Which of P, Q, G, T1 and T2 are needed: 6 electrons in 7 orbitals of GeAs⁺ at 3.40 Å

GeAs⁺, with its nuclei 3.40 Å apart along z. We keep 6 electrons in 7 localized ROHF/def2-TZVP orbitals of the triplet, and freeze the other 58. Filled in the mean field: 1 = s(As), 2 = σ(Ge–As). Half filled: 3 = px(As), 4 = py(As). Empty: 5 = σ*(Ge–As), 6 = px(Ge), 7 = py(Ge).

H = Σ h_pq E_pq + ½ Σ (pq|rs)(E_pq E_rs − δ_qr E_ps), where E_pq = a_p†a_q + b_p†b_q, and a and b annihilate up and down electrons. Our bounds are for this finite model, defined by these rounded integrals, with h_pq = h_qp, (pq|rs) = (qp|rs) = (rs|pq) and all others zero. Repulsion integrals under 2 were replaced by their mean field. All energies are in millihartree.
h11 = −2544, h22 = −1777, h33 = −2059, h44 = −2059, h55 = −1787, h66 = −1313, h77 = −1313, h12 = −95, h15 = 60, h25 = 317, h36 = 45, h47 = 45
(11|11) = 459, (11|22) = 251, (11|33) = 403, (11|44) = 403, (11|55) = 319, (11|66) = 146, (11|77) = 146, (22|22) = 323, (22|33) = 239, (22|44) = 239, (22|55) = 281, (22|66) = 266, (22|77) = 266, (33|33) = 397, (33|44) = 351, (33|55) = 285, (33|66) = 149, (33|77) = 148, (44|44) = 397, (44|55) = 285, (44|66) = 148, (44|77) = 149, (55|55) = 296, (55|66) = 219, (55|77) = 219, (66|66) = 361, (66|77) = 319, (77|77) = 361
(12|12) = 25, (13|13) = 87, (14|14) = 87, (15|15) = 57, (23|23) = 9, (24|24) = 9, (25|25) = 86, (26|26) = 14, (27|27) = 14, (34|34) = 23, (35|35) = 15, (36|36) = 3, (45|45) = 15, (47|47) = 3, (56|56) = 9, (57|57) = 9, (67|67) = 21
(11|12) = −3, (11|15) = 10, (11|25) = −107, (11|36) = −22, (11|47) = −22, (22|12) = 24, (22|15) = −34, (22|25) = 18, (22|36) = 4, (22|47) = 4, (33|12) = 6, (33|15) = −5, (33|25) = −85, (33|36) = −20, (33|47) = −17, (44|12) = 6, (44|15) = −5, (44|25) = −85, (44|36) = −17, (44|47) = −20, (55|12) = 9, (55|15) = −11, (55|25) = −31, (55|36) = −6, (55|47) = −6, (66|12) = 9, (66|15) = −23, (66|25) = 76, (66|36) = 15, (66|47) = 13, (77|12) = 9, (77|15) = −23, (77|25) = 76, (77|36) = 13, (77|47) = 15
(12|15) = −37, (12|25) = −3, (12|36) = 2, (12|47) = 2, (13|16) = −8, (13|23) = 5, (13|26) = 4, (13|35) = −5, (14|17) = −8, (14|24) = 5, (14|27) = 4, (14|45) = −5, (15|25) = −6, (15|36) = −3, (15|47) = −3, (23|26) = 3, (23|35) = −11, (23|56) = 3, (24|27) = 3, (24|45) = −11, (24|57) = 3, (25|36) = 13, (25|47) = 13, (26|56) = 11, (27|57) = 11, (34|37) = −2, (34|46) = −2, (36|47) = 3

We want the energy E of the lowest triplet to within 2. In which order should the standard conditions be added, and which make others redundant? The variational 2-RDM (two-electron reduced density matrix) lower bound, or bootstrap, is a semidefinite program. Its unknowns are the one- and two-body moments (expectation values), and it minimizes ⟨H⟩ under conditions that the true state meets. The moments that it finds, the minimizer, need not be those of any state. They can be taken real, and averaged over spin rotations and the changes of orbitals' signs that leave H unchanged. For an open shell, averaging over rotations makes the program smaller but the bound weaker. They obey the sum rules ⟨N⟩ = 6, ⟨E_pq N⟩ = 6⟨E_pq⟩ and ⟨S²⟩ = 2. The usual conditions are ⟨O†O⟩ ≥ 0 for every O that removes two electrons (the P condition), adds two (Q) or moves one (G), and each splits into a singlet and a triplet block by the spin of O. We start with Q alone. We leave aside doublet T2, which is by far the largest block. At each step we try several further conditions, and keep the cheapest that meets the target, or else the cheapest that gains at least three quarters as much as the best.

For orbital 1, say, α1 = a1†a1, β1 = b1†b1, α1′ = 1 − α1, n1 = E11, q1 = n1 − 1, S1 is its spin, and z1, s1 and d1 project on zero, single and double occupation. A configuration lists the number of electrons in each orbital. The upper bound comes from a truncated configuration-interaction (CI) trial state, here CISD (up to two electrons moved from 2211000), at −8357.104. Its main configurations, with their weights rounded down, are 2211000 82.9%, 2111100 5.9%, 2011200 5.8%, 2201010 1.1%, 2210001 1.1%, 2101110 1.0%. We build several such states with the help of full CI, which is affordable here, and pick one with a small error. Full CI also guides the search, by showing how much is left to gain. Numbers are computed in floating point unless they are called proved. Proved bounds are rounded outwards. Unproved energies and gains can be off by 1 in their last digit, as we round them so that they add up. Working uses the printed numbers, an expectation value given without working uses the unrounded moments, and a 0 may be a small number rounded.

Step 1. Q alone gives −10482.000, which leaves a gap of 2124.896. We show a few of the moments, rounded, in units of 10⁻³. We mostly pick ones that differ a lot from the trial state's, or that a test below depends on.
moment | meaning | trial state | minimizer
n5 | electrons in σ*(Ge–As) | 210 | 2000
q3n7 | excess electrons in px(As) times electrons in py(Ge) | 0 | 10000
q4n6 | excess electrons in py(As) times electrons in px(Ge) | 0 | 10000
S3·S7 | spin correlation of px(As) and py(Ge) | 5 | −1000
S4·S6 | spin correlation of py(As) and px(Ge) | 5 | −1000
E52E36 | electrons from σ(Ge–As) to σ*(Ge–As) and from px(Ge) to px(As) | 23 | 0
E74E36 | electrons from py(As) to py(Ge) and from px(Ge) to px(As) | 21 | −14000
Against the trial state, the minimizer changes the terms of H that move no electrons by −2118.79. Among the others, it saves most on moving two electrons from py(As) and px(Ge) to px(As) and py(Ge) (−84.13).

To find the numbered tests, we scan thousands of simple inequalities at the minimizer, and pick a few that it breaks, favouring short ones with a large estimated gain.

(1) An odd number of electrons in px(As), py(As), px(Ge) and py(Ge) leaves a net spin. With Y = q3 + q4 − n6 − n7 + 1 and T = S3 + S4 + S6 + S7, Y + 2Tz is odd, so its square is at least 1, and averaging over rotations gives 3Y² + 4T² ≥ 3.
⟨Y²⟩ = ⟨3 + 2 q3 + 2 q4 − n6 − n7 − s3 − s4 + 2 d6 + 2 d7 + 2 q3q4 − 2 q3n6 − 2 q3n7 − 2 q4n6 − 2 q4n7 + 2 n6n7⟩ = 3000 + 2(−1000) + 2(−1000) − 0 − 0 − 2000 − 2000 + 2(−1000) + 2(−1000) + 2(−3000) − 2(−4000) − 2(10000) − 2(10000) − 2(−4000) + 2(−4000) = −47000
⟨T²⟩ = ⟨¾ s3 + ¾ s4 + ¾ s6 + ¾ s7 + 2 S3·S4 + 2 S3·S6 + 2 S3·S7 + 2 S4·S6 + 2 S4·S7 + 2 S6·S7⟩ = ¾(2000) + ¾(2000) + ¾(2000) + ¾(2000) + 2(0) + 2(0) + 2(−1000) + 2(−1000) + 2(0) + 2(0) = 2000
⟨3Y² + 4T² − 3⟩ = 3(−47000) + 4(2000) − 3000 = −136000, which is impossible. The trial state gives 7995.

(2) This tests the spins and occupations of py(As) and px(Ge) with the G operators u = α4 and v = β6.
⟨u†u⟩ = ⟨α4⟩ = 0
⟨v†v⟩ = ⟨β6⟩ = 0
⟨u†v⟩ = ⟨α4β6⟩ = 2833
For O = u − v, ⟨O†O⟩ = 0 + 0 − 2(2833) = −5666, which is impossible. The trial state gives 493.

Erdahl's T1 condition is ⟨O†O + OO†⟩ ≥ 0 for any sum O of products of three annihilators. The three-body terms cancel. T2 is like T1, but for products of a creator followed by two annihilators. Doublet or quartet limits O to that spin.
A condition's cost is its number of Lagrange multipliers: one for an equation or inequality, and r(r + 1)/2 for each spin block with r rows, which makes 3724 for P, Q and G. Its least eigenvalue is that of its matrix at the current minimizer, in the moments' units, with a row for each distinct product of operators. Its gain is the rise in the bound when we add it and solve again.
condition | cost | least eigenvalue | gain
singlet P | 406 | −1000 | 785.654
triplet P | 231 | −1000 | 800.727
singlet G | 1225 | −6000 | 2056.863
triplet G | 1225 | −2833 | 830.354
doublet T1 | 6328 | −2000 | 1599.810
quartet T1 | 630 | −1000 | 1026.376
quartet T2 | 10878 | −2833 | 1510.644
We keep singlet G, and the gap falls to 68.033.

Step 2.
moment | meaning | trial state | minimizer
d5 | σ*(Ge–As) doubly occupied | 64 | 314
d7 | py(Ge) doubly occupied | 1 | −120
n6 | electrons in px(Ge) | 24 | 430
S2·S5 | spin correlation of σ(Ge–As) and σ*(Ge–As) | −6 | −337
E52 | an electron from σ(Ge–As) to σ*(Ge–As) | −108 | −411

(3) This tests a diagonal element of P on py(Ge), with u = a7b7.
⟨u†u⟩ = ⟨α7β7⟩ = −120, which is impossible. The trial state gives 1.

(4) The spin of σ(Ge–As) can couple to σ*(Ge–As) only while that holds one electron, and S2·S5 is −¾ in a singlet and ¼ in a triplet. So S2·S5 ≥ −¾ s5.
⟨¾ s5 + S2·S5⟩ = ¾(−759) + (−337) ≈ −906, which is impossible. The trial state gives 54.

condition | cost | least eigenvalue | gain
singlet P | 406 | −202 | 33.650
triplet P | 231 | −298 | 16.548
triplet G | 1225 | −570 | 21.655
doublet T1 | 6328 | −299 | 51.860
quartet T1 | 630 | −303 | 17.211
quartet T2 | 10878 | −695 | 23.778
We keep doublet T1, and the gap falls to 16.173.

Step 3.
moment | meaning | trial state | minimizer
n6 | electrons in px(Ge) | 24 | 143
n7 | electrons in py(Ge) | 24 | 143
z1 | s(As) empty | 2 | 24
n6n7 | electrons in px(Ge) times electrons in py(Ge) | 0 | −33
E52 | an electron from σ(Ge–As) to σ*(Ge–As) | −108 | −177

(5) This tests a diagonal element of P on px(Ge) and py(Ge), with u = a6b7.
⟨u†u⟩ = ⟨α6β7⟩ = −8, which is impossible. The trial state gives 0.

(6) This tests a diagonal element of T2 on s(As) and σ(Ge–As), with u = b1†a1a2, writing (u,v) for ⟨u†v + vu†⟩.
(u,u) = ⟨α1β1′α2 + α1′β1α2′⟩ = ⟨β1′ − α1′β1′ + α1′α2′ − β1′α2′⟩ = 14 − 24 + 1 − 4 = −13, which is impossible. The trial state gives 0.6.

condition | cost | least eigenvalue | gain
singlet P | 406 | −8.1 | 0.622
triplet P | 231 | −13 | 0.751
triplet G | 1225 | −20 | 3.504
quartet T1 | 630 | −7.7 | 0.358
quartet T2 | 10878 | −30 | 4.005
The last addition has cut the gain of singlet P from 33.650 to 0.622. We keep triplet G, and the gap falls to 12.669.

Step 4.
moment | meaning | trial state | minimizer
n6 | electrons in px(Ge) | 24 | 127
n7 | electrons in py(Ge) | 24 | 127
n6n7 | electrons in px(Ge) times electrons in py(Ge) | 0 | −32
S6·S7 | spin correlation of px(Ge) and py(Ge) | 0 | 2
E52 | an electron from σ(Ge–As) to σ*(Ge–As) | −108 | −176
Against the trial state, the minimizer changes the terms of H that move no electrons by +23.31. Among the others, it saves most on moving an electron from σ(Ge–As) to σ*(Ge–As) (−19.27).

(7) This tests the spins and occupations of px(Ge) and py(Ge) with the P operators u = a6b7 and v = b6a7.
⟨u†u⟩ = ⟨α6β7⟩ = −8, which is already impossible
⟨v†v⟩ = ⟨β6α7⟩ = −8, which is already impossible
⟨u†v⟩ = ⟨−a6†b7†b6a7⟩ = 1
For O = u − v, ⟨O†O⟩ = −8 + (−8) − 2(1) = −18, which is impossible. The trial state gives 0.

(8) An odd number of electrons in px(Ge) leaves a net spin. With Y = n6 + 2 n7 − 1 and T = 2 S1 − S6, Y + 2Tz is odd, so 3Y² + 4T² ≥ 3.
⟨Y²⟩ = ⟨1 − n6 + 2 d6 + 8 d7 + 4 n6n7⟩ = 1000 − 127 + 2(−8) + 8(−8) + 4(−32) = 665
⟨T²⟩ = ⟨3 s1 + ¾ s6 − 4 S1·S6⟩ = 3(5) + ¾(143) − 4(0) ≈ 122
⟨3Y² + 4T² − 3⟩ = 3(665) + 4(122) − 3000 = −517, which is impossible. The trial state gives 78.

condition | cost | least eigenvalue | gain
singlet P | 406 | −9.6 | 2.179
triplet P | 231 | −9.6 | 1.017
quartet T1 | 630 | −0.21 | 0.002
quartet T2 | 10878 | −19 | 0.876
The last addition has raised the gain of singlet P from 0.622 to 2.179. We keep singlet P, and the gap falls to 10.490.

Step 5. The unit is now 10⁻⁴.
moment | meaning | trial state | minimizer
n6 | electrons in px(Ge) | 241 | 1261
n7 | electrons in py(Ge) | 241 | 1261
q4 | excess electrons in py(As) | −214 | −633
n6n7 | electrons in px(Ge) times electrons in py(Ge) | 1 | −267
E52 | an electron from σ(Ge–As) to σ*(Ge–As) | −1075 | −1712

(9) An orbital that is empty or doubly occupied acts as a spin ½ (Anderson's pseudospin), which adding a pair flips. W = ¼[(n4 − 1)(n6 − 1) − (E46² + E64²)] is a product of the pseudospins of py(As) and px(Ge). It is ¼ or −¾ if neither is singly occupied, and otherwise 0. So W ≤ ¼(1 − s4).
⟨¼(1 − s4) − W⟩ = ⟨¼ + ¼ q4 − ¼ s4 − ¼ q4n6 + ½ E64²⟩ = 2500 + ¼(−633) − ¼(9282) − ¼(390) + ½(4) ≈ −74, which is impossible. The trial state gives 2.

(10) This tests the amplitude for moving an electron from px(As) to px(Ge) with the P operators u = a6b7 and v = a3b7.
⟨u†u⟩ = ⟨α6β7⟩ = −44, which is already impossible
⟨v†v⟩ = ⟨α3β7⟩ = 362
⟨u†v⟩ = ⟨a6†a3β7⟩ = −39
For O = 8u + v, ⟨O†O⟩ = 64(−44) + 362 + 16(−39) = −3078, which is impossible. The trial state gives 28.

condition | cost | least eigenvalue | gain
triplet P | 231 | −100 | 1.410
quartet T1 | 630 | −76 | 0.373
quartet T2 | 10878 | −222 | 1.520
The last addition has raised the gain of triplet P from 1.017 to 1.410. We keep triplet P, and the gap falls to 9.080.

We stop here, at our limit of five steps.

The bound falls short of the target.

T2′ extends T2 by letting each of its two squares add its own single annihilators, on any of the same orbitals, to O.
We are left with singlet Q, triplet Q, singlet G, doublet T1, triplet G, singlet P and triplet P, which cost 10052 and leave 9.080. For comparison, P, Q and G leave 12.562, and all nine blocks leave 7.435. Adding all of T2′ to those, at a cost of 74781, would leave 3.386.

For the member of the multiplet with Sz = S, which S₊ annihilates, instead of the average over rotations, P, Q and G alone would cost 10675 and leave an energy gap of 5.104.

For the conditions that we kept, the Lagrange multipliers write H as a constant plus terms with nonnegative expectation values (a sum-of-squares certificate, too long to print). Rounding them and the trial state, checking in exact arithmetic and rounding the result outwards proves −8366.185 ≤ E ≤ −8357.104.
Evaluating the certificate in the trial state shows where the remaining gap is, rounded so as to add up: 0.813 in singlet Q, 4.210 in singlet G, 2.734 in doublet T1, 1.133 in triplet G, 0.074 in singlet P and 0.116 in triplet P. The other condition has under 0.001. Full CI gives −8357.577, so 0.473 of the gap is the trial state's own error.